Raising a lower bound with many small moment matrices: 5 electrons in 5 orbitals of ON···H···H with H1 1.29 Å from N and 1.01 Å from H4

The reacting complex ON···H···H, with H1 1.29 Å from N and 1.01 Å from H4, in a straight line. It lies in the xy plane. Bond lengths in Å: N–O 1.20. We keep 5 electrons in 5 localized ROHF/6-31G* orbitals of the doublet, and freeze the other 12. Filled in the mean field: 1 = πz(N–O), 2 = σ(N–H1–H4). Half filled: 3 = p(N) − p(O) − s(H4). Empty: 4 = πz*(N–O), 5 = σ*(N–H1–H4).

Let a_p and b_p remove an up and a down electron from orbital p, and E_pq = a_p†a_q + b_p†b_q. Then H = Σ h_pq E_pq + ½ Σ (pq|rs) (E_pq E_rs − δ_qr E_ps) is defined by these rounded integrals, with h_pq = h_qp and (pq|rs) = (qp|rs) = (rs|pq). Any others are set to zero. That can drop small repulsion integrals. With that and the rounding, this H is only a model of the active space. Energies are in millihartree.
h11 = −2208, h22 = −2000, h33 = −1936, h44 = −1940, h55 = −1347, h14 = −80, h23 = −216, h25 = 116, h35 = −111
(11|11) = 595, (11|22) = 266, (11|33) = 442, (11|44) = 568, (11|55) = 292, (22|22) = 542, (22|33) = 364, (22|44) = 297, (22|55) = 557, (33|33) = 496, (33|44) = 492, (33|55) = 399, (44|44) = 616, (44|55) = 337, (55|55) = 610
(12|12) = 2, (13|13) = 12, (14|14) = 181, (15|15) = 4, (23|23) = 85, (24|24) = 4, (25|25) = 132, (34|34) = 20, (35|35) = 73, (45|45) = 9
(11|14) = −66, (11|23) = 86, (11|25) = −12, (11|35) = 83, (22|14) = 49, (22|23) = −36, (22|25) = −56, (22|35) = −43, (33|14) = 54, (33|23) = 83, (33|35) = 75, (44|14) = 26, (44|23) = 109, (44|25) = −12, (44|35) = 103, (55|14) = 65, (55|23) = −14, (55|25) = −71, (55|35) = −32
(12|13) = 4, (12|15) = 2, (12|24) = 3, (12|34) = 5, (12|45) = 2, (13|15) = 4, (13|24) = 5, (13|34) = 7, (13|45) = 4, (14|23) = 31, (14|35) = 25, (15|24) = 2, (15|34) = 4, (15|45) = 5, (23|25) = −35, (23|35) = 70, (24|34) = 8, (24|45) = 3, (25|35) = −18, (34|45) = 7

E₀ is the lowest energy of this finite-basis H for 5 electrons with total spin 1/2. ⟨H⟩ is linear in the moments γ_pq = ⟨E_pq⟩ and Γ(pq|rs) = ⟨E_pq E_rs⟩ − δ_qr γ_ps, the spin-free one- and two-electron reduced density matrices (RDMs). As H is real, we can take the state to be real, with γ_pq = γ_qp and Γ(pq|rs) = Γ(rs|pq) = Γ(qp|sr). Minimizing ⟨H⟩ over all values of the moments that meet a chosen set of necessary conditions is a semidefinite program, and gives a lower bound (the variational 2-RDM method, or bootstrap).

Our operators are the excitations E_pq, the triplet excitations M_pq = √6 b_p†a_q, the singlet pairs S_pq = b_q a_p + b_p a_q, the triplet pairs T_pq = √6 a_q a_p, the hole pairs S† and T†, and c_p = √2 a_p and c†. The square roots only clear fractions. Averaging a state over all directions of its spin leaves γ and Γ unchanged, so we always do so, for trial states too. Then γ and Γ determine the averages of our operators' products. Normal ordering gives
⟨E_pq†E_rs⟩ = δ_pr γ_qs + Γ(qp|rs)
⟨M_pq†M_rs⟩ = 3δ_pr γ_qs − Γ(qp|rs) − 2Γ(qs|rp)
⟨S_pq†S_rs⟩ = Γ(pr|qs) + Γ(ps|qr)
⟨T_pq†T_rs⟩ = Γ(pr|qs) − Γ(ps|qr)
For holes, add 2δ_pq w_rs + 2δ_rs w_pq − δ_ps w_rq − δ_rq w_ps to each Γ(pq|rs), where w = δ − γ.

The N-representability conditions that we impose are:
- Sum rules, two for the number of electrons and one for the total spin: R = Σ γ_pp − 5, R_pq = Σ_r Γ(pq|rr) − 4γ_pq and V = Σ Γ(pq|qp) + 4 are zero.
- Box bounds: 0 ≤ γ_pp ≤ 2, 0 ≤ Γ(pp|qq) ≤ 4, and any other γ is within ±1 and Γ within ±2.
- ⟨A†A⟩ ≥ 0 for each single operator A above.
- The square O†O has ⟨O†O⟩ ≥ 0 for every real combination O of the operators in a chosen basis, so that their moment matrix ⟨A†B⟩ is positive semidefinite. It has a block for each type of operator, and the constant 1 counts as type E. Complete blocks give the P (S, T), Q (S†, T†) and G (E, M) conditions.

This H is small enough to diagonalize, so we do that first. To make a trial state, we take the main kets of the exact lowest state, and optimize and round their amplitudes. This trial state, which we don't normalize, gives an upper bound. In its kets, pq creates the singlet pair a_p†b_q† + a_q†b_p†, pp creates a_p†b_p†, and a lone p creates a_p†.
ψ = 100|11 22 3⟩ − 23|22 44 3⟩ + 10|11 35 2⟩ − 9|11 55 3⟩ + 5|11 25 3⟩ + 5|14 22 3⟩ − 3|11 33 2⟩ − 3|11 33 5⟩ + 3|22 34 1⟩ + 2|14 33 2⟩ − 2|35 44 2⟩ + 2|44 55 3⟩ − |14 22 5⟩ − |25 44 3⟩
Its energy is U ≈ −6706.607, and its correlation energy, counted from its first ket, is 67. The orbitals hold 1.90, 1.97, 1.00, 0.10 and 0.03 electrons. By the gap we mean U minus the lower bound, and by a gain or loss a rise or fall of the lower bound. We also solve with complete blocks beforehand, and use that bound and E₀ to judge our progress and decide when to stop.

We start with these operators in the basis:
Complete blocks: S, T†
The bound is then −7824.

Small matrices are cheaper than large ones, so instead of enlarging that basis we now choose small sets of operators of one type, and require each set's own moment matrix to be positive semidefinite. Sets may overlap. A step can start a new set, extend one, or merge two, and its cost is the number of new entries below the diagonal. At each step we look for moves that would rule out the current minimizer, and shortlist them by cheap estimates that use ψ. We try each candidate by solving again, and keep the one that gains most for its cost. Those that we show or work through are picked afterwards: the best of each sort of move, and a random sample of the others. Choices are made before rounding, and ties or very near ties are broken arbitrarily. Gains, losses and computed bounds follow from the rounded gaps, so a very small gain or loss shows as zero. Moments, matrix entries, weights and other diagnostics are each rounded from unrounded values, so they can disagree in the last digits, or show as zero when small. Numbers are computed in floating point unless they are called proved. Proved bounds are rounded outwards, and the windows between them come from the printed numbers. By the minimizer we mean the optimal moments, taken near their analytic centre if they aren't unique.

Steps 1 to 7, showing only what we keep:
step | gap | choice | cost | gain
1 | 1117 | start {S11†, S14†} | 1 | 336
2 | 781 | start {M23, M25} | 1 | 188
3 | 593 | start {S22†, S23†} | 1 | 58
4 | 535 | start {T25, T35} | 1 | 180
5 | 355 | start {S23†, S25†} | 1 | 47
6 | 308 | start {E23, E53} | 1 | 40
7 | 267.9 | start {S11†, S44†} | 1 | 40.1

Step 8. The gap is 227.8. We try 25 candidates, and show 7.
The off-diagonal moments that lower the minimizer's energy most, relative to ψ, are Γ(23|44) = −0.44 (0.00 in ψ; coefficient 218 in ⟨H⟩, counting every term with this moment), Γ(11|35) = −0.58 (−0.01 in ψ; coefficient 166 in ⟨H⟩), Γ(23|23) = −0.86 (0.00 in ψ; coefficient 85 in ⟨H⟩) and Γ(14|55) = −0.50 (0.00 in ψ; coefficient 130 in ⟨H⟩).
candidate | a violated O | ⟨O†O⟩ | in ψ | cost | gain
add E41 to {E23, E53} | E23 + 0.5 E41 + 0.4 E53 | −0.41 | 0.51 | 2 | 12.6
add S33† to {S22†, S23†} | S22† + 0.8 S33† | −2.3 | 0.04 | 2 | 28.2
add S22† to {S11†, S44†} | S22† − 0.9 S11† | −5.0 | 0.20 | 2 | 1.7
start {E15, E45} | E45 − 0.9 E15 | −0.81 | 0.031 | 1 | 6.3
start {M14, M35} | M35 + 0.6 M14 | −0.49 | 0.14 | 1 | 6.3
start {S22†, S33†} | S22† + 0.8 S33† | −2.3 | 0.04 | 1 | 25.0
start {T15, T34, T45} | T15 − T34 + 0.8 T45 | −4.3 | 0.28 | 3 | 29.1
We start {S22†, S33†}.

The dual solution is a certificate: it writes ⟨H⟩ as the bound plus nonnegative terms, such as weighted squares. A term's slack is its value in ψ, so the slacks add up to the gap and show where the bound, or ψ, falls short. In a tight certificate, an operator's square can therefore have a large weight only if the operator nearly annihilates ψ. A certificate's split into squares isn't unique, so squares that we quote in different places can come from different splits.

Step 9. The gap is 202.8. We try 25 candidates, and show 4.
Terms with most slack, taking at most one from each block: the square of T34† + 0.97 T13† − 0.91 T12† − 0.82 T15† + … with weight 13 has 44; the square of S23 + 0.91 S35 + 0.88 S25 − 0.7 S55 + … with weight 32 has 33.
candidate | a violated O | ⟨O†O⟩ | in ψ | cost | gain
add E14 to {E23, E53} | E14 + 0.8 E23 + 0.6 E53 | −0.84 | 0.33 | 2 | 12.6
add M53 to {M23, M25} | M23 + 0.9 M25 − 0.6 M53 | −1.5 | 0.94 | 2 | 16.6
start {E12, E21} | E12 − E21 | −2.0 | 0.13 | 1 | 0.5
start {T15, T34, T45} | T34 − T45 − 0.9 T15 | −5.7 | 0.26 | 3 | 41.2
We start {T15, T34, T45}.

Step 10. The gap is 161.6. We try 24 candidates, and show 8.
Off the diagonal, the energy is lowered most by Γ(11|35) = −0.63 (−0.01 in ψ; coefficient 166 in ⟨H⟩), γ25 = −0.31 (0.00 in ψ; coefficient 232 in ⟨H⟩) and Γ(23|44) = −0.29 (0.00 in ψ; coefficient 218 in ⟨H⟩).
candidate | a violated O | ⟨O†O⟩ | in ψ | cost | gain
merge {S22†, S23†} and {S23†, S25†} | S22† − S25† | −1.6 | 0.04 | 1 | 8.7
add E14 to {E23, E53} | E14 + 0.6 E53 | −0.40 | 0.44 | 2 | 14.2
add M53 to {M23, M25} | M23 + 0.6 M25 − 0.4 M53 | −0.52 | 0.39 | 2 | 5.0
start {E14, E23, E41} | E23 + 0.9 E14 + 0.6 E41 | −0.90 | 0.31 | 3 | 21.3
start {E23, E35, E41} | E23 + 0.8 E35 + 0.7 E41 | −0.88 | 0.91 | 3 | 14.2
start {M13, M21} | M13 − M21 | −3.2 | 0.25 | 1 | 0.4
start {S22†, S25†} | S22† − S25† | −1.6 | 0.04 | 1 | 8.7
start {T13, T15, T45} | T15 + 0.9 T45 + 0.7 T13 | −2.3 | 1.4 | 3 | 9.8
We merge {S22†, S23†} and {S23†, S25†}.

Step 11. The gap is 152.9. We try 26 candidates, and show 9.
The minimizer has Γ(23|33) = 0.34 (0.03 in ψ; coefficient 166 in ⟨H⟩) and Γ(23|52) = 0.49 (0.00 in ψ; coefficient −70 in ⟨H⟩). For A = S23†, B = S33† and C = S25†,
⟨A†A⟩ = 2 − γ22 − γ33 + Γ(22|33) + Γ(23|32) = 0.25
⟨A†B⟩ = −2γ23 + 2Γ(23|33) = 0.78, ⟨B†B⟩ = 4 − 4γ33 + 2Γ(33|33) = 0.39
⟨A†C⟩ = −γ35 + Γ(22|35) + Γ(23|52) = 0.19, ⟨B†C⟩ = 2Γ(23|53) = −0.20, ⟨C†C⟩ = 2 − γ22 − γ55 + Γ(22|55) + Γ(25|52) = 0.14
So O = A − 0.9B − 0.5C has ⟨O†O⟩ = −1.2, against 0.02 in ψ.
candidate | a violated O | ⟨O†O⟩ | in ψ | cost | gain
merge {S22†, S33†} and {S22†, S23†, S25†} | S23† − 0.9 S33† − 0.5 S25† | −1.2 | 0.02 | 2 | 10.1
add E14 to {E23, E53} | E14 + 0.6 E53 | −0.44 | 0.44 | 2 | 22.1
add S11† to {S22†, S33†} | S22† − 0.9 S11† | −2.6 | 0.20 | 2 | 0.5
start {E15, E43} | E15 − 0.5 E43 | −0.29 | 0.23 | 1 | 5.2
start {M12, M13, M21} | M21 + 0.8 M12 − 0.7 M13 | −6.6 | 0.37 | 3 | 0.6
start {M12, M21} | M12 + M21 | −4.1 | 0.40 | 1 | 0.2
start {S13†, S24†} | S13† + 0.9 S24† | −0.40 | 0.10 | 1 | 4.0
start {T13, T15} | T15 + 0.4 T13 | −0.56 | 0.53 | 1 | 2.4
start {T23, T25} | T25 + 0.4 T23 | −0.59 | 0.49 | 1 | 10.2
We add E14 to {E23, E53}.

Step 12. The gap is 130.8. We try 24 candidates, and show 7.
The minimizer has Γ(23|33) = 0.41 (0.03 in ψ; coefficient 166 in ⟨H⟩), γ22 = 1.74, γ23 = −0.05, γ33 = 1.06, Γ(22|33) = 1.86, Γ(23|32) = −0.81 and Γ(33|33) = 0.34. For O = S23† − 0.9 S33†,
⟨O†O⟩ = [2 − γ22 − γ33 + Γ(22|33) + Γ(23|32)] + 0.81[4 − 4γ33 + 2Γ(33|33)] − 1.8[2Γ(23|33) − 2γ23] = 0.25 + 0.36 − 1.66 = −1.05, against 0.03 in ψ.
candidate | a violated O | ⟨O†O⟩ | in ψ | cost | gain
merge {S22†, S33†} and {S22†, S23†, S25†} | S23† − 0.9 S33† − 0.5 S25† | −1.4 | 0.02 | 2 | 10.9
add E41 to {E14, E23, E53} | E23 + 0.4 E41 + 0.4 E53 | −0.32 | 0.34 | 3 | 33.4
add S23† to {S22†, S33†} | S23† − 0.9 S33† | −1.1 | 0.03 | 2 | 10.8
add T23 to {T25, T35} | T25 + 0.4 T23 | −0.59 | 0.49 | 2 | 11.0
start {E13, E21} | E21 + 0.9 E13 | −1.5 | 0.08 | 1 | 1.4
start {S23†, S33†} | S23† − 0.9 S33† | −1.1 | 0.03 | 1 | 3.8
start {T23, T25} | T25 + 0.4 T23 | −0.59 | 0.49 | 1 | 11.0
We add E41 to {E14, E23, E53}.

Step 13. The gap is 97.4. We try 25 candidates, and show 6.
Slack in each block or other part of the certificate, leaving out any that rounds to zero: single operators 7, E 14, M 1, S 38, S† 10, T 5, T† 22.
Terms with most slack: the square of S55 − 0.53 S35 − 0.43 S25 + 0.3 S22 + … with weight 105 has 17; the square of E23 + 0.63 E14 + 0.46 E53 + 0.41 E41 with weight 67 has 14; the square of T24† + 0.53 T34† + 0.49 T13† + 0.13 T45† + … with weight 11 has 10.
The minimizer has Γ(12|13) = −0.87 (0.00 in ψ; coefficient 8 in ⟨H⟩), γ11 = 1.83, γ33 = 1.09, Γ(12|21) = −1.68 and Γ(13|31) = −0.98. For O = E13 + E21,
⟨O†O⟩ = [γ33 + Γ(13|31)] + [γ11 + Γ(12|21)] + 2Γ(12|13) = 0.11 + 0.15 − 1.74 = −1.48, against 0.09 in ψ.
candidate | a violated O | ⟨O†O⟩ | in ψ | cost | gain
merge {S22†, S33†} and {S22†, S23†, S25†} | S23† − 0.9 S33† − 0.5 S25† | −1.5 | 0.02 | 2 | 12.2
add T23 to {T25, T35} | T25 + 0.4 T23 | −0.53 | 0.49 | 2 | 12.3
start {E13, E21} | E13 + E21 | −1.5 | 0.09 | 1 | 1.7
start {S11†, S23†} | S11† + S23† | −2.9 | 0.23 | 1 | 1.6
start {S11†, S33†} | S11† + S33† | −2.5 | 0.20 | 1 | 1.2
start {T23, T25} | T25 + 0.4 T23 | −0.53 | 0.49 | 1 | 12.3
We start {T23, T25}.

Step 14. The gap is 85.1. We try 22 candidates, and show 7.
candidate | a violated O | ⟨O†O⟩ | in ψ | cost | gain
add M44 to {M23, M25} | M44 + 0.8 M23 | −0.61 | 0.042 | 2 | 4.5
add S33† to {S11†, S44†} | S11† + S33† | −2.5 | 0.20 | 2 | 1.9
add T24 to {T15, T34, T45} | T34 + 0.9 T24 | −1.7 | 0.40 | 3 | 7.4
start {E23, E32, E44} | E44 + 0.9 E23 + 0.5 E32 | −1.1 | 0.48 | 3 | 3.5
start {M13, M21} | M13 − 0.9 M21 | −2.7 | 0.23 | 1 | 0.6
start {M14, M41} | M14 − 0.3 M41 | −0.13 | 0.032 | 1 | 2.6
start {T24, T34} | T34 + 0.9 T24 | −1.7 | 0.40 | 1 | 5.8
We start {T24, T34}.

Step 15. The gap is 79.3. We try 20 candidates, and show 6.
candidate | a violated O | ⟨O†O⟩ | in ψ | cost | gain
merge {S11†, S44†} and {S22†, S33†} | S11† + S33† − 0.01 S22† | −2.5 | 0.20 | 4 | 2.3
add S55† to {S22†, S33†} | S22† + 0.5 S33† + 0.2 S55† | −0.17 | 0.051 | 2 | 4.3
start {E12, E24} | E12 + E24 | −0.34 | 0.10 | 1 | 0.7
start {M11, M14} | M11 + 0.5 M14 | −0.14 | 0.044 | 1 | 2.9
start {M14, M41} | M14 − 0.3 M41 | −0.14 | 0.032 | 1 | 2.8
start {S11†, S33†} | S11† + S33† | −2.5 | 0.20 | 1 | 1.4
We start {M11, M14}.

Step 16. The gap is 76.4. We try 19 candidates, and show 7.
The minimizer has Γ(23|35) = −0.48 (−0.16 in ψ; coefficient 140 in ⟨H⟩), Γ(25|33) = 0.25 (0.00 in ψ; coefficient 0 in ⟨H⟩), Γ(35|53) = 0.06 (0.00 in ψ; coefficient 73 in ⟨H⟩), Γ(22|33) = 1.82, Γ(23|32) = −0.79 and Γ(33|55) = 0.09. For O = T35 + 0.3 T23,
⟨O†O⟩ = [Γ(33|55) − Γ(35|53)] + 0.09[Γ(22|33) − Γ(23|32)] + 0.6[Γ(23|35) − Γ(25|33)] = 0.030 + 0.235 − 0.438 = −0.173, against 0.20 in ψ.
candidate | a violated O | ⟨O†O⟩ | in ψ | cost | gain
merge {T25, T35} and {T23, T25} | T35 + 0.3 T23 | −0.17 | 0.20 | 1 | 1.6
add S55† to {S22†, S33†} | S22† + 0.5 S33† + 0.2 S55† | −0.17 | 0.051 | 2 | 4.0
start {E13, E21} | E13 + E21 | −1.0 | 0.09 | 1 | 0.6
start {M13, M31} | M13 − 0.6 M31 | −1.5 | 1.2 | 1 | 0.8
start {S11†, S23†, S33†} | S11† + 0.8 S33† + 0.7 S23† | −3.7 | 0.21 | 3 | 2.3
start {S14†, S23†} | S14† + 0.6 S23† | −0.16 | 0.017 | 1 | 0.8
start {T23, T35} | T35 + 0.3 T23 | −0.17 | 0.20 | 1 | 1.6
We add S55† to {S22†, S33†}.

Step 17. The gap is 72.4. We try 19 candidates, and show 6.
Slack by part: single operators 2, E 15, M 2, S 27, S† 9, T 10, T† 7.
Terms with most slack: the square of E23 + 0.48 E14 + 0.48 E53 + 0.32 E41 with weight 86 has 15; the square of S55 − 0.64 S35 + 0.26 S22 + 0.15 S33 + … with weight 94 has 11; the square of S22† − 0.93 S23† − 0.05 S25† with weight 72 has 5.
The minimizer has Γ(22|23) = 0.40 (0.03 in ψ; coefficient −72 in ⟨H⟩) and γ35 = −0.19 (−0.01 in ψ; coefficient −222 in ⟨H⟩). For A = M23, B = M25 and C = M22,
⟨A†A⟩ = 3γ33 − 2Γ(22|33) − Γ(23|32) = 0.37
⟨A†B⟩ = 3γ35 − 2Γ(22|35) − Γ(23|52) = −0.44, ⟨B†B⟩ = 3γ55 − 2Γ(22|55) − Γ(25|52) = 0.52
⟨A†C⟩ = 3γ23 − 3Γ(22|23) = −0.36, ⟨B†C⟩ = 3γ25 − 3Γ(22|25) = −0.28, ⟨C†C⟩ = 3γ22 − 3Γ(22|22) = 0.54
So O = A + 0.8B + 0.7C has ⟨O†O⟩ = −0.55, against 0.11 in ψ.
candidate | a violated O | ⟨O†O⟩ | in ψ | cost | gain
merge {T25, T35} and {T23, T25} | T35 + 0.3 T23 | −0.20 | 0.20 | 1 | 1.5
add M22 to {M23, M25} | M23 + 0.8 M25 + 0.7 M22 | −0.55 | 0.11 | 2 | 5.2
start {M13, M21, M31} | M13 − 0.8 M21 − 0.6 M31 | −5.0 | 1.1 | 3 | 1.8
start {S12†, S15†} | S12† + 0.9 S15† | −0.61 | 0.085 | 1 | 1.1
start {S14†, S23†} | S14† + 0.6 S23† | −0.18 | 0.017 | 1 | 0.9
start {T23, T35} | T35 + 0.3 T23 | −0.20 | 0.20 | 1 | 1.5
We add M22 to {M23, M25}.

Step 18. The gap is 67.2. We try 19 candidates, and show 5.
The minimizer has Γ(12|13) = −0.85 (0.00 in ψ; coefficient 8 in ⟨H⟩), γ11 = 1.84, γ22 = 1.74, Γ(12|21) = −1.74 and Γ(13|31) = −1.00. For O = E12 + 0.6 E31,
⟨O†O⟩ = [γ22 + Γ(12|21)] + 0.36[γ11 + Γ(13|31)] + 1.2Γ(12|13) = 0.00 + 0.30 − 1.02 = −0.72, against 0.44 in ψ.
candidate | a violated O | ⟨O†O⟩ | in ψ | cost | gain
add S23† to {S11†, S14†} | S11† + S23† | −3.0 | 0.23 | 2 | 2.1
add S23† to {S11†, S44†} | S11† + S23† | −3.0 | 0.23 | 2 | 1.9
start {E12, E31} | E12 + 0.6 E31 | −0.72 | 0.44 | 1 | 1.6
start {S12†, S13†, S15†} | S12† + 0.7 S13† + 0.7 S15† | −0.76 | 0.081 | 3 | 1.6
start {S12†, S15†} | S12† + 0.8 S15† | −0.42 | 0.067 | 1 | 0.6
We start {E12, E31}.

Step 19. The gap is 65.6. We try 20 candidates, and show 7.
The minimizer has γ22 = 1.72 (1.97 in ψ), Γ(12|42) = −0.11 (0.00 in ψ; coefficient 6 in ⟨H⟩), Γ(24|42) = −0.18 (−0.10 in ψ; coefficient 4 in ⟨H⟩), γ44 = 0.18 and Γ(12|21) = −1.71. For O = E24 + 0.9 E12,
⟨O†O⟩ = [γ44 + Γ(24|42)] + 0.81[γ22 + Γ(12|21)] + 1.8Γ(12|42) = 0.000 + 0.008 − 0.198 = −0.190, against 0.084 in ψ.
candidate | a violated O | ⟨O†O⟩ | in ψ | cost | gain
merge {S11†, S14†} and {S11†, S44†} | S11† − 0.9 S14† + 0.3 S44† | −0.20 | 0.040 | 1 | 1.0
add S35† to {S22†, S23†, S25†} | S22† − 0.9 S23† − 0.5 S35† | −0.27 | 0.13 | 3 | 2.6
start {E12, E24} | E24 + 0.9 E12 | −0.19 | 0.084 | 1 | 0.5
start {E15, E45} | E15 − E45 | −0.33 | 0.031 | 1 | 0.3
start {M13, M31} | M13 − 0.6 M31 | −1.1 | 1.2 | 1 | 0.3
start {S11†, S22†, S33†} | S11† + 0.9 S33† + 0.6 S22† | −2.8 | 0.21 | 3 | 1.7
start {S14†, S23†} | S14† + 0.7 S23† | −0.14 | 0.021 | 1 | 0.7
We merge {S11†, S14†} and {S11†, S44†}.

Step 20. The gap is 64.6. We try 20 candidates, and show 8.
The minimizer has Γ(13|13) = −0.55 (0.00 in ψ; coefficient 12 in ⟨H⟩), γ11 = 1.84, γ33 = 1.07, Γ(11|11) = 1.82 and Γ(33|33) = 0.36. For O = S11† + 0.9 S33†,
⟨O†O⟩ = [4 − 4γ11 + 2Γ(11|11)] + 0.81[4 − 4γ33 + 2Γ(33|33)] + 3.6Γ(13|13) = 0.28 + 0.36 − 1.98 = −1.34, against 0.20 in ψ.
candidate | a violated O | ⟨O†O⟩ | in ψ | cost | gain
add M32 to {M22, M23, M25} | M25 + 0.8 M22 + 0.7 M23 + 0.4 M32 | −0.30 | 0.48 | 3 | 2.5
add S35† to {S22†, S23†, S25†} | S22† − 0.8 S23† − 0.5 S35† | −0.29 | 0.13 | 3 | 3.1
add S25† to {S22†, S33†, S55†} | S22† − 0.8 S25† + 0.1 S55† | −0.056 | 0.0084 | 3 | 2.3
start {E12, E21} | E12 + 0.9 E21 | −1.4 | 0.13 | 1 | 0.3
start {E12, E24} | E24 + 0.9 E12 | −0.21 | 0.084 | 1 | 0.8
start {S11†, S22†} | S22† + 0.9 S11† | −2.7 | 0.20 | 1 | 0.3
start {S11†, S33†} | S11† + 0.9 S33† | −1.3 | 0.20 | 1 | 0.4
start {S12†, S15†} | S12† + 0.9 S15† | −0.42 | 0.085 | 1 | 0.4
We add S35† to {S22†, S23†, S25†}.

We stop here to keep the program small. We end with 11 sets and 29 entries, for which the bound is −6768.1 and the gap is 61.5:
set | loss if removed
E14, E23, E41, E53 | 91.9
E12, E31 | 2.4
M11, M14 | 1.5
M22, M23, M25 | 12.3
S22†, S33†, S55† | 45.4
S11†, S14†, S44† | 71.7
S22†, S23†, S25†, S35† | 86.6
T25, T35 | 158.0
T15, T34, T45 | 24.4
T23, T25 | 3.9
T24, T34 | 5.3
Merging all the sets of each type would take 82 entries and leave a gap of 47.4.

Completing every block, which gives all of P, Q and G, would leave a gap of 8.75. Adding the T1 and T2 conditions as well, ⟨O†O + OO†⟩ ≥ 0 for every cubic O, would leave 1.603.

For a proof in whole numbers, we take the conditions that we chose, and leave out operators or split blocks wherever that loses little. We then search for whole numbers near their sum-of-squares certificate for 4⟨H⟩, by lattice reduction and simulated annealing, having found nothing good enough for 2⟨H⟩. Each Gram matrix Z below is given by its lower triangle. It is positive semidefinite, since in Gaussian elimination every pivot is positive, and so Σ Z_AB ⟨A†B⟩ ≥ 0.

E23: 356
E14: 138 111
E53: 162 74 76
E41: 98 56 48 33
Pivots: 356, 58, 0.10, 0.27

E12: 66
E31: 8 2
Pivots: 66, 1.0

M11: 125
M14: 48 20
Pivots: 125, 1.6

M25: 70
M23: 64 62
M22: 30 30 15
Pivots: 70, 3.5, 0.25

S25: 1039
S55: −113 449
S35: −249 −221 348
S14: 8 10 16 193
S44: 6 9 14 −39 131
S33: 140 62 −7 14 20 74
S23: −101 −36 72 20 16 −10 25
S22: −4 97 −46 6 4 21 −9 23
S11: 4 4 8 −23 44 12 4 2 17
Pivots: 1039, 437, 147, 189, 118, 7.4, 2.2, 0.94, 0.22

S34: 177
S45: 63 91
S24: 58 11 55
S15: 34 39 4 41
S13: 21 21 3 17 8
S12: 23 4 3 9 4 6
Pivots: 177, 69, 35, 24, 0.36, 0.61

S22†: 207
S33†: 64 21
S55†: 35 11 6
Pivots: 207, 1.2, 0.06

S14†: 419
S11†: −138 369
S44†: −10 109 35
Pivots: 419, 324, 0.23

S23†: 287
S22†: −194 234
S25†: −116 −34 178
S35†: 16 −24 9 3
Pivots: 287, 103, 8.3, 0.28

T25: 206
T35: −152 118
Pivots: 206, 5.8

T34: 43
T45: −36 42
T15: −19 19 10
Pivots: 43, 12, 0.80

T25: 275
T23: 27 3
Pivots: 275, 0.35

T34: 40
T24: 23 14
Pivots: 40, 0.78

T12†: 52
T13†: −12 52
T24†: 9 17 13
T15†: 1 1 4 3
T34†: −3 7 3 1 2
T45†: −4 5 1 0 1 1
Pivots: 52, 49, 4.1, 0.18, 0.73, 0.21

T23†: 251
T25†: −168 126
T35†: 30 −16 5
Pivots: 251, 14, 0.19

Single squares, with |O|² = O†O: 102|S13†|²
Sum rules: −3728 R + 799 R11 + 404 R14 + 207 R22 + 704 R23 − 116 R25 + 807 R33 + 628 R35 + 899 R44 + 315 R55 − 6 V
Subtract the averages of all these from 4⟨H⟩. For example, these coefficients of 4⟨H⟩ split as follows:
γ14: −640 = 288 (M) + 592 (S†) + 96 (T†) − 1616 (sum rules)
γ23: −1728 = 180 (M) + 758 (S†) + 150 (T†) − 2816 (sum rules)
Γ(11|14): −528 = −288 (M) − 92 (S) − 552 (S†) + 404 (sum rules)
Γ(11|23): 688 = 8 (S) − 24 (T†) + 704 (sum rules)
Γ(13|31): 48 = 2 (E) + 8 (S) + 102 (single squares) − 52 (T†) − 12 (sum rules)
Γ(14|14): 724 = 112 (E) + 176 (S) + 436 (S†)
Γ(14|22): 392 = 6 (S) − 18 (T†) + 404 (sum rules)
Γ(23|32): 340 = 356 (E) − 62 (M) + 25 (S) + 287 (S†) − 3 (T) − 251 (T†) − 12 (sum rules)
Γ(23|35): 560 = 324 (E) + 144 (S) + 32 (S†) + 60 (T†)
Γ(25|25): 528 = 388 (S) + 140 (S†)
The remainder is −27112 + 2Γ(11|44) + 22Γ(22|55) + Γ(33|33) + 7Γ(44|44) + Γ(55|55), which by the box bounds is at least −27112.
So E₀ ≥ −27112/4. The computed bound was −6768.1, so this shorter proof gives up 9.9.

With the trial state, we have proved −6778.0 ≤ E₀ ≤ −6706.6, a window of 71.4, or 1.1 times ψ's correlation energy. Our earlier diagonalization gave E₀ ≈ −6707.6, so the lower bound is off by 70.4 and the upper by 1.0.